Replacing the long-range repulsion in an acyclic C₁₂H₁₄ non-Kekulé diradical by a short-range lower bound

The molecule is C₁₂H₁₄, with the SMILES [CH2]C=CC(=C)C(=C)C(C=C)=C[CH2]. Its 12 carbons, numbered in that order, have one π orbital each, and the 11 bonds are 1–2–3–4–5, 6–7, 8–9–10, 11–12, 4–6, 6–8 and 8–11. The Hamiltonian is H = −t Σ hᵢⱼ + U Σ nᵢ↑nᵢ↓ + Σ Vᵢⱼ(nᵢ − 1)(nⱼ − 1), where hᵢⱼ = Σσ (c†ᵢσ cⱼσ + h.c.) hops along a bond. Here t = 2.4 eV and U = 8 eV. The geometry is idealized as flat, with bonds of 1.4 Å and 120° angles; 1–2–3–4, 2–3–4–6, 3–4–6–8, 4–6–8–9, 6–8–9–10 and 6–8–11–12 are trans. The last sum has each pair of atoms once. At r Å apart, Vᵢⱼ is the screened form U/(2√(1 + 0.6117r²)) rounded to 0.01 eV, which at the shortest distances gives 2.70 eV at 1.40 Å, 1.87 eV at 2.42 Å and 1.66 eV at 2.80 Å.

E₀ is the lowest energy of this finite Pariser–Parr–Pople model with 12 π electrons. How much of the repulsion can a short-range model keep, while staying below it as an operator?

Bounds are rounded outwards (lower ones down, upper ones up), and the uniform repulsion W is rounded down. Errors come from the printed numbers.

Up to one-body terms the repulsion is ½Σᵢⱼ Vᵢⱼnᵢnⱼ, with Vᵢᵢ = U. Some of its rows are:
atom 1: 8.00, 2.70, 1.87, 1.31, 1.16, 1.02, 0.98, 0.82, 0.69, 0.59, 0.78, 0.65
atom 2: 2.70, 8.00, 2.70, 1.87, 1.66, 1.31, 1.16, 1.02, 0.82, 0.69, 0.98, 0.78
atom 3: 1.87, 2.70, 8.00, 2.70, 1.87, 1.87, 1.66, 1.31, 1.02, 0.82, 1.16, 0.89
atom 4: 1.31, 1.87, 2.70, 8.00, 2.70, 2.70, 1.87, 1.87, 1.31, 1.02, 1.66, 1.16
atom 5: 1.16, 1.66, 1.87, 2.70, 8.00, 1.87, 1.31, 1.66, 1.16, 0.98, 1.87, 1.31
atom 6: 1.02, 1.31, 1.87, 2.70, 1.87, 8.00, 2.70, 2.70, 1.87, 1.31, 1.87, 1.31

Put xᵢ = nᵢ − 1, so that Σxᵢ = 0; all eigenvalues below are on such neutral vectors. If V − W is positive semidefinite on them, dropping ½x·(V − W)x can only lower the energy. This is Onsager's argument, and it leaves the repulsion W and a one-body potential. The simpler model's ground state, tried in the full H, also gives an upper bound. A uniform on-site W can be as large as V's least eigenvalue, 4.610 eV, whose charge pattern is (0.03, −0.11, 0.24, −0.45, 0.14, 0.55, −0.22, −0.49, 0.24, −0.07, 0.22, −0.07). With W = 4.6 eV, the dropped term's mean in H's numerical ground state is spread over V's eigenvectors as follows.

eigenvalue v | ⟨x²⟩ along it | ½(v − 4.6)⟨x²⟩
4.610 | 0.5427 | 0.003
4.759 | 0.5083 | 0.040
5.008 | 0.4793 | 0.098
5.062 | 0.4788 | 0.111
5.312 | 0.4428 | 0.158
5.818 | 0.2725 | 0.166
6.093 | 0.3065 | 0.229
6.610 | 0.1205 | 0.121
7.649 | 0.1165 | 0.178
8.434 | 0.1132 | 0.217
11.365 | 0.0274 | 0.093

A small semidefinite program then chooses, for each of three ranges, a W that is positive semidefinite on neutral vectors and makes that mean nearly least, and V − W ⪰ 0 is checked exactly after rounding. The longest-ranged W is not shown. The table has each entry where some W isn't 0.

atom or pair | V | W on-site | W up to one bond
1 | 8.00 | 6.08 | 6.44
2 | 8.00 | 4.13 | 5.55
3 | 8.00 | 5.14 | 5.43
4 | 8.00 | 4.12 | 5.35
5 | 8.00 | 5.64 | 5.89
6 | 8.00 | 4.46 | 5.24
7 | 8.00 | 5.13 | 5.83
8 | 8.00 | 4.54 | 5.55
9 | 8.00 | 4.65 | 5.87
10 | 8.00 | 5.26 | 6.03
11 | 8.00 | 4.65 | 5.44
12 | 8.00 | 5.37 | 5.99
1–2 | 2.70 | 0 | 0.83
2–3 | 2.70 | 0 | 0.34
3–4 | 2.70 | 0 | 0.46
4–5 | 2.70 | 0 | 0.52
4–6 | 2.70 | 0 | 0.32
6–7 | 2.70 | 0 | 0.37
6–8 | 2.70 | 0 | 0.45
8–9 | 2.70 | 0 | 0.55
8–11 | 2.70 | 0 | 0.50
9–10 | 2.70 | 0 | 0.93
11–12 | 2.70 | 0 | 0.72

Each interacting model's energy is certified by Barta's inequality in Lieb's cone of spin-reflection-positive states, in about 4.9 s. The best determinant found, which breaks spin symmetry with |n↑ − n↓| up to 0.71, gives −18.821 eV, which is 2.008 eV above the last row's upper bound. Errors are measured from that bound, as shares of this correlation energy.

W | largest eigenvalue of V − W | dropped term's mean in H's state | Σ⟨nᵢ↑nᵢ↓⟩ in the simpler model | E₀ ≥ | E₀ ≤ | lower bound's error
none (Hartree) | 11.37 | 9.252 | degenerate | −33.215 | – | 617%
uniform on-site | 6.77 | 1.414 | 1.88 | −22.354 | −20.703 | 76%
on-site | 6.47 | 1.003 | 1.82 | −21.903 | −20.752 | 53%
up to one bond | 4.62 | 0.470 | 1.76 | −21.319 | −20.810 | 24%
up to two bonds | 3.54 | 0.317 | 1.74 | −21.157 | −20.818 | 16%
all of V | 0.00 | 0.000 | 1.70 | −20.830 | −20.829 | –

Cutting V off in the fluctuations x, while keeping the one-body potential, isn't safe. Taking U alone or U and the bonds' Vᵢⱼ as W leaves least eigenvalues of −3.39 and −4.13 eV in V − W, and gives energies of about −17.005 and −20.621 eV, both above E₀.